Weighted clusters for the spin-1/2 ring-exchange model on a bond-depleted square lattice, J = (0.2, 1, 0.5, 0.6), K = 0.5

Spins 1/2 sit on an infinite square lattice with 3/10 of its bonds removed. Its 2D cell has five sites (A, B1, B2, C1, C2), and B1(1,0) is B1 shifted by (1,0) cells. Each cell's seven bonds form four symmetry classes:
class 1, J₁ = 0.2: B1–C2, B2–C1 (making dimers)
class 2, J₂ = 1: A–B1(1,0), A–B2(−1,0) (making three-site paths)
class 3, J₃ = 0.5: C1–C2(−1,1) (making dimers)
class 4, J₄ = 0.6: A–B1, A–B2 (making three-site paths)
H = Σ J Sᵢ·Sⱼ + K Σ R counts each bond once, with K = 0.5 and ħ = 1. Each cell has a term R on the ring A–B1(1,0)–A(1,0)–B2. It is the cyclic permutation of the four spins plus its inverse. Bound the ground-state energy per site, e.

Bounds are rounded outwards (lower ones down, upper ones up). Unless stated otherwise, gaps and percentages come from the printed numbers.

Let c₁, c₂, c₃, c₄ be the means of ⟨S·S⟩ over each class and r that of ⟨R⟩ over the rings. Then e = 0.08 c₁ + 0.4 c₂ + 0.1 c₃ + 0.24 c₄ + 0.1 r. One bond has S·S = −3/4, 1/4 at total spin 0, 1, with levels −0.15, 0.05 in class 1; −0.75, 0.25 in class 2; −0.375, 0.125 in class 3; −0.45, 0.15 in class 4. R lies between −2 and 2. Term by term, e ≥ −(2/5) × 0.15 − (2/5) × 0.75 − (1/5) × 0.375 − (2/5) × 0.45 − (1/5) × 1 = −0.8150.

Any state bounds e from above. These repeat a unit along the given cell vectors, perhaps with commuting or disjoint gates on top, so that interval arithmetic can evaluate them on the infinite lattice.
optimized unit | repeated by | e ≤
ten unentangled spins | (1,0) (1,−2) | −0.205 + 10⁻⁶
one 16-site and two 2-site clusters | (4,0) (0,1) | −0.3378
one 16-site and two 2-site clusters joined by one 4-site and three 3-site gates | (3,−1) (1,1) | −0.3496

For Anderson's cluster bound, spread one cell's total couplings, 0.4 for c₁, 2 for c₂, 0.5 for c₃, 1.2 for c₄ and 0.5 for r, over the matching terms in a cluster, to make an operator W. Averaged over its symmetry copies, ⟨W⟩ = 5e in the ground state, so e ≥ λ/5 for its lowest eigenvalue λ. The weights can be tuned, and other terms added with weights that cancel over equivalent places, since neither changes that average. These are four of 34 clusters tried with tuned weights, each the best trade-off of bound and simplicity in its size range, except IV, picked as a weaker contrast:
I, a square with two of its six neighbours and two further sites: A, B1, A(−1,0), B2(−1,0), C2, C1(−1,0), C1(1,−1), C2(−2,1)
II, B1 with its three neighbours and six further sites: B1, A(−1,0), A, C2, B2(−1,0), B1(1,0), B2(−2,0), B2, C1(1,−1), A(1,0)
III, B1 with its three neighbours and nine further sites: B1, A(−1,0), A, C2, B2(−1,0), B1(−1,0), B1(1,0), B2(−2,0), B2, C1(1,−1), A(−2,0), A(1,0), C1
IV, A with its four neighbours and eight further sites: A, B1, B2, B1(1,0), B2(−1,0), A(1,0), A(−1,0), C1, C2, C1(−1,0), C2(1,0), C1(1,−1), C2(−1,1)

The table has certified lower bounds on e, with the number of free weights in brackets. The gap is from a row's best bound to the best trial state's energy, relative to 0.3746, that state's depth below the infinite-temperature energy 0.025.
cluster | sites | bonds by class | equal weights | tuned weights | added pair terms | added four-site terms | gap | seconds
I | 8 | 2+2+2+2 | −0.4387 | none free | none free | none free | 24% | <0.1
II | 10 | 1+5+1+4 | −0.4127 | −0.3910 (8) | −0.3882 (16) | not run | 10% | 0.2
III | 13 | 2+6+1+6 | −0.4067 | −0.3780 (13) | −0.3767 (38) | not run | 7.2% | 7
IV | 13 | 4+4+2+4 | −0.4189 | −0.3904 (3) | −0.3895 (6) | not run | 11% | 1
On III, tuned weights close 50% of the gap from −0.4067 and added pair terms 2.3%.

Number the sites of III from 1 to 13. Each row's terms share its weight evenly.
for | terms | equal weight | mean in a ground state of that W | tuned weight
c₁ | 1–4 | 0.2 | −0.118 | 0.4
c₁ | 9–13 | 0.2 | −0.522 | 0
c₂ | 1–2 | 1/3 | −0.207 | 0.53
c₂ | 2–8 | 1/3 | −0.120 | 0.39
c₂ | 3–5 | 1/3 | −0.297 | 0.47
c₂ | 3–7 | 1/3 | −0.175 | 0.39
c₂ | 6–11 | 1/3 | −0.426 | 0.11
c₂ | 9–12 | 1/3 | −0.325 | 0.11
c₃ | 4–10 | 0.5 | −0.731 | 0.5
c₄ | 1–3 | 0.2 | −0.242 | 0.36
c₄ | 2–5 | 0.2 | −0.207 | 0.3
c₄ | 2–6 | 0.2 | −0.142 | 0.24
c₄ | 3–9 | 0.2 | −0.072 | 0.24
c₄ | 7–12 | 0.2 | −0.472 | 0.03
c₄ | 8–11 | 0.2 | −0.322 | 0.03
r | 2–1–3–5 | 1/6 | −1.435 | 0.27
r | 11–6–2–8 | 1/6 | −1.580 | 0.12
r | 3–7–12–9 | 1/6 | −1.373 | 0.11
Equal weights let c₂ be −0.426 on 6–11 but −0.120 on the equivalent 2–8. Tuning gives these two terms the weights 0.11 and 0.39, and both means become −0.271 in a mixture of the tuned W's lowest states. For total Sᶻ = 1/2, 3/2, 5/2, 7/2, 9/2, W's lowest levels are −1.8904, −1.8904, −1.8904, −1.7773, −1.1519, and no other sector goes below the least of them. With these rounded weights, interval Cholesky factorization proves W ≥ −1.8904, so e ≥ −0.3781. The table's −0.3780 comes from a separate certificate, with the weights tuned to seven decimals.

That optimum still tells apart operators that the lattice makes equivalent. Added terms equalize the sets (a), (b) and (c) in turn, each the best of up to four tried, using five of the 25 further free weights.
set | added terms | mean just before its turn | weight
(a) | S·S on 4–5 | −0.098 | 0.038
(a) | S·S on 7–13 | −0.251 | −0.038
(b) | S·S on 1–12 | −0.096 | −0.023
(b) | S·S on 2–9 | −0.059 | 0.032
(b) | S·S on 3–6 | −0.063 | 0.02
(b) | S·S on 5–11 | −0.095 | −0.029
(c) | S·S on 3–4 | 0.033 | 0.044
(c) | S·S on 3–13 | −0.004 | −0.044
The 18 earlier weights are now 0.355, 0.045, 0.502, 0.396, 0.464, 0.405, 0.109, 0.124, 0.5, 0.333, 0.275, 0.247, 0.268, 0.037, 0.04, 0.257, 0.117, 0.126. With this rounding, W ≥ −1.8850, so e ≥ −0.3770, a gain of 0.0011. With unrounded weights, the three steps bring 66%, 17% and 17% of the gain. The table's −0.3767 comes from a separate certificate, with all 38 free weights tuned to seven decimals.

The best lower bound is the table's entry for III with added pair terms, whose certificate isn't printed. So −0.3767 ≤ e ≤ −0.3496, which is 0.1446 to 0.1717 below the unentangled state's −0.205. Diagonalizing 20 sites with periods (2,0) (1,−2) gives an uncertified −0.4367, which the lower bound rules out for the infinite lattice.
uncertified mean | optimum of cluster III | best trial state | difference × coefficient in e
c₁ | −0.2095 | −0.0544 | 0.0124
c₂ | −0.2731 | −0.2821 | −0.0036
c₃ | −0.6842 | −0.7342 | −0.0050
c₄ | −0.2212 | −0.2006 | 0.0049
r | −1.2914 | −1.1092 | 0.0182
The last column adds up to 0.0269, which differs from cluster III's gap of 0.0271 owing to rounding.

Retuning cluster III, without added terms, at other values of K gives these bounds, beside some of its uncertified means:
K | e ≥ | r
−0.1 | −0.3367 | 0.62
0.1 | −0.3203 | 0.16
0.3 | −0.3299 | −1.09
0.7 | −0.4327 | −1.39
0.9 | −0.4887 | −1.40
1.3 | −0.6017 | −1.42
Used as a trial state at another K, the original ground state has energy e + (0.2 r)(K − 0.5), which can't be below that row's bound. Since e ≤ −0.3496, K = 1.3 gives r ≥ (−0.6017 + 0.3496)/0.16 ≥ −1.576 and K = 0.3 gives r ≤ (−0.3299 + 0.3496)/(−0.04) ≤ −0.492.